Rotational levels of ⁷Li⁷⁵As up to J = 80

For the ³Σ⁻ state of ⁷Li⁷⁵As, with electron spin ignored, let ρ = r/(2.439 Å) > 0 be the scaled bond length and z = 1 − 1/ρ. At rotational quantum number J, in cm⁻¹,

H_J = 0.4417(−d²/dρ² + J(J + 1)/ρ²) + V, V = 108700z² − 76000z³ − 129000z⁴ − 56000z⁵ + 1400000z⁶.

The constant B = 0.4417 belongs to the reduced mass 6.4152 u. V was fitted to CCSD(T)/def2-TZVPP energies from 2.04 to 3.08 Å (rms error 3 cm⁻¹ about its unrounded minimum) and made to keep a single well outside that range; the rounded numbers define H_J.

Bound the lowest eigenvalue E(J) for J ≤ 80, and the rotational constant B₀ = 0.4417⟨1/ρ²⟩ of the J = 0 state. All claims are about this model, not about experiment.

Bounds, including the coefficients of linear ones, the range of B₀'s percentage change and any figure marked "at least", are rounded outwards (lower ones down, upper ones up). Gaps and percentages come from the printed numbers.

By Sturm's theorem V ≥ 84150(z − 0.0003)² − 0.04 for all z < 1. The right side is Kratzer's potential, 84150/ρ² − 168249.5/ρ + 84099.48. Its 1/ρ² term joins the centrifugal one, leaving a Coulomb problem at any J. With g = 84150/0.4417 = 190513.923 and n = ½ + √(g + (J + ½)²),

E(J) ≥ 84150·0.9997²·(1 − g/n²) − 0.04.

At J = 0, n = 436.979293 and E ≥ 192.4; at J = 80, n = 444.340257 and E ≥ 2949.4. The curve 83000z², also under V and with its own g = 187910.346, gives a lower bound β on the next level when n is raised by 1.

Trial functions ρ^p exp(−bρ) have rational moments. For J = 0 take p = 494.5 and b = 493, so that (989 − k)⟨zᵏ⁺¹⟩ = (3 − 2k)⟨zᵏ⟩ + k⟨zᵏ⁻¹⟩ and ⟨z⟩ = 0.00303, ⟨z²⟩ = 0.00101522, ⟨z³⟩ = 5.12×10⁻⁶, ⟨z⁴⟩ = 3.07×10⁻⁶, ⟨z⁵⟩ = 5.18×10⁻⁹ and ⟨z⁶⟩ = 1.56×10⁻⁸. The kinetic energy is 0.4417·493²/988 = 108.659 and ⟨V⟩ = 110.354 − 0.389 − 0.396 − 0.0003 + 0.022. The sum ε, rounded up below, is an upper bound, and with the variance σ² Temple's lower bound is ε − σ²/(β − ε).

J | Kratzer's bound | p | b | ε | σ² | β | Temple's bound
0 | 192.4 | 494.5 | 493 | 218.25 | 36.2 | 571.5 | 218.14
20 | 376.7 | 494.4 | 492 | 402.49 | 36.4 | 754.7 | 402.38
40 | 907.7 | 492.8 | 488 | 934.08 | 37.7 | 1282.2 | 933.96
60 | 1772.2 | 489.85 | 481 | 1802.53 | 40.0 | 2141 | 1802.40
80 | 2949.4 | 486.4 | 472 | 2990.65 | 42.5 | 3310 | 2990.51

At J = 80 the gap between the bounds, relative to the rotational energy 2772, is 1.5% with Kratzer's curve (200 ms) and 0.0051% with Temple's (70 ms, given β). Mixing in the powers ρ^(p−2) to ρ^(p+2) gives [2990.609479, 2990.609531], or 1.9×10⁻⁶% (6 ms, given β, p and b), and with ρ^(p−4) to ρ^(p+4) the gap is 3.6×10⁻⁸% (6 ms). Those nine functions give 218.220754 ≤ E(0) ≤ 218.220755, 402.461155 ≤ E(20) ≤ 402.461156, 934.042123 ≤ E(40) ≤ 934.042124, 1802.492386 ≤ E(60) ≤ 1802.492387 and 2990.609523 ≤ E(80) ≤ 2990.609524.

H_J is linear in λ = J(J + 1), so E is a minimum of linear functions and concave in λ. It lies above the chord from λ = 0 to 6480, and below the line given by the J = 0 trial function, whose ⟨1/ρ²⟩ is 986²/(989·988). For all 81 values of J at once,

218.22 + 0.427837λ ≤ E(J) ≤ 218.25 + 0.439469λ.

At J = 40 (λ = 1640) this reads 919.87268 ≤ E ≤ 938.97916. The chord loses 14 there, against 26 for Kratzer's curve.

B₀ is the slope at λ = 0, so it lies between the slopes of the chords on either side. The operator is just as well defined for the unphysical λ = ±¼. Thirteen functions give E ≥ 218.11089892 at λ = −¼, E ≤ 218.22075488 at 0 and E ≥ 218.33061060 at ¼, so 0.43942288 ≤ B₀ ≤ 0.43942384. Zero-point motion thus changes the rotational constant of ⁷Li⁷⁵As by −0.5156% to −0.5153%. Dunham's first-order estimate, with ω = 2√(0.4417·108700) and a₁ = −76000/108700 − 2, is B + 3B²(1 + a₁)/ω = 0.43943063, too high by at least 6.7×10⁻⁶.

Concavity also makes the rigid rotor E(0) + B₀λ an upper bound. Its certified excess, beside the usual centrifugal estimate (0.4417²/108700)λ², is:

J | excess | estimate
20 | [0.31720, 0.31762] | 0.316609
40 | [4.8321, 4.8338] | 4.82740
60 | [24.0161, 24.0197] | 24.0429
80 | [75.0714, 75.0778] | 75.366

At J = 80 the estimate is too high by at least 0.28.

Gaps and ratios use the printed bounds unless stated. Intermediate decimals and uncertified values are each rounded from full precision.